A moment hierarchy for spins 1 on a ring of 18

All 18 sites have spin s = 1. H = Σ J Sᵢ·Sⱼ over 18 bonds:
J = 1 on the path 1–2–…–18, 1–18
It has 3.9×10⁸ states and 36 site symmetries. Enclose its ground-state energy E₀.

Bounds are rounded outwards (lower ones down, upper ones up). Gaps and percentages come from the printed bounds.

Luttinger–Tisza. The matrix J has det(x − J) = (x + 2)(x + 1)²(x − 1)²(x − 2)(x³ − 3x + 1)²(x³ − 3x − 1)². Its lowest eigenvalue is −2, so J + μ ⪰ 0 for μ = 2. Then H + ½Σ μSᵢ² is a sum of squares, and E₀ ≥ −½Σ μ s(s+1) = −½(18×2×2) ≥ −36.000. With s² instead, unentangled states have ⟨H⟩ ≥ −18.000.

Or split H into solvable pieces and their symmetry images, and add up the minima. S(A) sums the spins on the sites A:
  0.5 S₁·S(2,18) ≥ −0.5×1×(2 + 1) = −1.5 [18 images]
Pairs in several pieces get their full J: 2×0.5 = 1 on 1–2 (and pairs equivalent by symmetry). So E₀ ≥ −18×1.5 = −27. Luttinger–Tisza's optimum would make 0.5 S₁·S(2,18) ≈ −2.00, below its minimum.

Singlets on 1–18, 2–3, 4–5, 6–7, 8–9, 10–11, 12–13, 14–15, 16–17 give E₀ ≤ −9×2 = −18.

Matrix-product states of spin 0 keeping 10, 30 and 100 multiplets (2 s) certify E₀ ≤ −25.226, −25.242 and −25.242. From below, minimize ⟨H⟩ over moments that obey ⟨O†O⟩ ≥ 0 for O in a growing span of operators, and two commutator conditions that any ground state meets. Quadratics are Sᵢ·Sⱼ, Sᵢ×Sⱼ and the symmetric traceless tensors SᵢᵃSⱼᵇ (also with i = j). Gaps are relative to the best trial energy, −25.242:
  the identity and the 18 spins, which is Luttinger–Tisza with the best μ (9 moments, <0.1 s): E₀ ≥ −36.000, gap 43%
  + quadratics on the 18 bonds (51 moments, <0.1 s): E₀ ≥ −26.021, gap 3.1%
  + quadratics on 36 pairs within distance 2 (103 moments, 0.1 s): E₀ ≥ −25.852, gap 2.4%
  + quadratics on all 153 pairs (398 moments, 1 s): E₀ ≥ −25.539, gap 1.2%
  + ⟨[H, Sᵢ·Sⱼ×Sₖ]⟩ = 0 (398 moments, 0.7 s): E₀ ≥ −25.525, gap 1.1%
  + ⟨[O†, [H, O]]⟩ ≥ 0 (398 moments, 2 s): E₀ ≥ −25.443, gap 0.80%
  + Sᵢ(Sⱼ·Sₖ) and Sᵢ·Sⱼ×Sₖ on connected sites (547 moments, 3 s): E₀ ≥ −25.314, gap 0.29%
So −1.4064 ≤ E₀/18 ≤ −1.4023. Entanglement gains at least −18 + 25.242 = 7.242, and the enclosure's width, 0.072, is 0.99% of that.

The quadratics gain 10.461 in reaching −25.539. That bound falls to −25.886 (3% of the gain lost) without Sᵢ·Sⱼ, falls to −29.263 (36% of the gain lost) without Sᵢ×Sⱼ and falls to −25.570 (under 1% of the gain lost) without the tensors.

Uncertified mean ⟨Sᵢ·Sⱼ⟩ in the last relaxation (trial state in brackets):
  distance 1: −1.406 (−1.402) on 18 pairs like 1–2
  distance 2: 0.760 (0.759) on 18 pairs like 1–3
  distance 3: −0.592 (−0.593) on 18 pairs like 1–4
  distance 4: 0.445 (0.443) on 18 pairs like 1–5
  distance 5: −0.369 (−0.367) on 18 pairs like 1–6
  distance 6: 0.311 (0.305) on 18 pairs like 1–7
  distance 7: −0.280 (−0.272) on 18 pairs like 1–8
  distance 8: 0.260 (0.249) on 18 pairs like 1–9
  distance 9: −0.255 (−0.244) on 9 pairs like 1–10
The pieces' gap of 7.0% arises as the trial state's unrounded correlations give 0.5 S₁·S(2,18) ≈ −1.40 against −1.5.

With ⟨H⟩ at most the trial energy, quadratics and commutators certify that in any ground state ⟨Sᵢ·Sⱼ⟩, averaged over the 18 pairs like 1–3, is in [0.687, 0.822], out of [−2, 1]. Likewise S(S+1) ≤ 1.9, so the total spin is 0. As no loop is frustrated, Lieb–Mattis agrees.